Slowest relaxation of a stirred mixture of 3 species

N particles react by
2A ⇌ A + B, k = 6 forward, 9 back
2A ⇌ B + C, k = 2 forward, 9 back
A + B ⇌ 2B, k = 6 forward, 9 back
B + C ⇌ 2C, k = 2 forward, 4 back
at rates k·nn′/N, or k·n(n − 1)/N for like reactants. Bound the master equation's least nonzero decay rate Δ, over all compositions, as N → ∞.

All bounds are rounded outwards (lower ones down, upper ones up). The percentage width comes from the printed bounds.

Write dp/dt = −Hp/N. Detailed balance holds at A:B:C = 3:2:1, so H is similar to a sum of positive terms hᵢⱼ, one for each pair of particles. Two particles: H = [[16,−9,0,−9,0], [−12,15,−18,0,0], [0,−6,18,0,0], [−4,0,0,11,−8], [0,0,0,−2,8]] on AA,AB,BB,BC,CC; and H = 0 on any other pair. So a pair term has norm at most 31.231.

Upper bounds. The fractions obey a′ = −10a² + 3ab + 9b² + 18bc, b′ = 8a² − 3ab − 9b² − 11bc + 4c², c′ = 2a² − 7bc − 4c². Near an equilibrium, linear observables are eigenfunctions up to an error of order 1/√N, so each nonzero eigenvalue x of the linearized dynamics is at least Δ. Its matrix is minus the Jacobian. For example, by composition A:B:C,
3:2:1 has [[54,−63,−36], [−42,56,14], [−12,7,22]]/6, x(x² − 22x + 63) = 0, so Δ ≤ 11 − √58 ≤ 3.3843.

Lower bounds. H² sums products of pair terms that coincide (≥ 0), share one particle (T) or are disjoint (R ≥ 0). If T + tR ≥ κH for n particles and some fixed t, averaging over the n-subsets of N particles gives T + tR(n − 3)/(N − 3) ≥ κH(N − 2)/(n − 2). For large N the left side is at most H², so Δ ≥ κ/(n − 2). For n = 3, κ is the least generalized eigenvalue away from the zero mode. On the class of connected states on which H acts:
AAA,AAB,AAC,ABB,ABC,ACC,BBB,BBC,BCC,CCC: H = [[48,−18,0,0,−9,0,0,0,0,0], [−36,46,0,−36,0,0,0,−18,0,0], [0,0,16,0,−9,0,0,0,−18,0], [0,−24,0,48,0,0,−54,0,0,0], [−12,0,−12,0,26,−8,0,−18,0,0], [0,0,0,0,−2,8,0,0,0,0], [0,0,0,−12,0,0,54,0,0,0], [0,−4,0,0,−6,0,0,40,−8,0], [0,0,−4,0,0,0,0,−4,30,−24], [0,0,0,0,0,0,0,0,−4,24]], T = [[1860,−1134,108,486,−423,0,0,486,0,0], [−2268,2418,0,−2232,324,0,1458,−1062,72,0], [108,0,36,0,−99,72,0,72,−342,216], [648,−1488,0,2502,0,0,−3726,216,0,0], [−564,216,−132,0,402,−120,0,−594,144,0], [0,0,24,0,−30,0,0,36,0,0], [0,216,0,−828,0,0,2268,0,0,0], [216,−236,32,72,−198,48,0,1034,−408,192], [0,8,−76,0,24,0,0,−204,674,−840], [0,0,8,0,0,0,0,16,−140,432]], κ = −6.975
That proves nothing.

Lower bounds on Δ as n grows. Knabe's version uses only the n-particle gap ε and the pair term's norm, and the other columns are κ/(n − 2):
n | largest matrix | gap ε of H ≥ | Knabe (ε − 31.231)/(n − 2) | t = 0 | t = 1 | t = 100 | seconds
3 | 10 | 5.85 | none | fails (≈ −7.0) | fails (≈ −7.0) | fails (≈ −7.0) | 0.01
4 | 15 | 9.45 | none | fails (≈ −1.6) | 1.27 | 2.98 | 0.02
5 | 21 | 12.9 | none | 1.72 | 2.15 | 3.332 | 0.02
7 | 36 | 19.73 | none | 2.43 | 2.71 | 3.359 | 0.02
10 | 66 | 29.92 | none | 2.80 | 2.98 | 3.370 | 0.03
15 | 136 | 46.87 | 1.203 | 3.02 | 3.14 | 3.3763 | 0.09
25 | 351 | 80.72 | 2.15 | 3.18 | 3.25 | 3.3798 | 0.8

So 3.3798 ≤ Δ ≤ 3.3843, a width of 0.13% of the upper bound. A worst state (uncertified) at n = 25, t = 100 has mean composition 48:33:19%, against 50:33:17% for the best equilibrium above.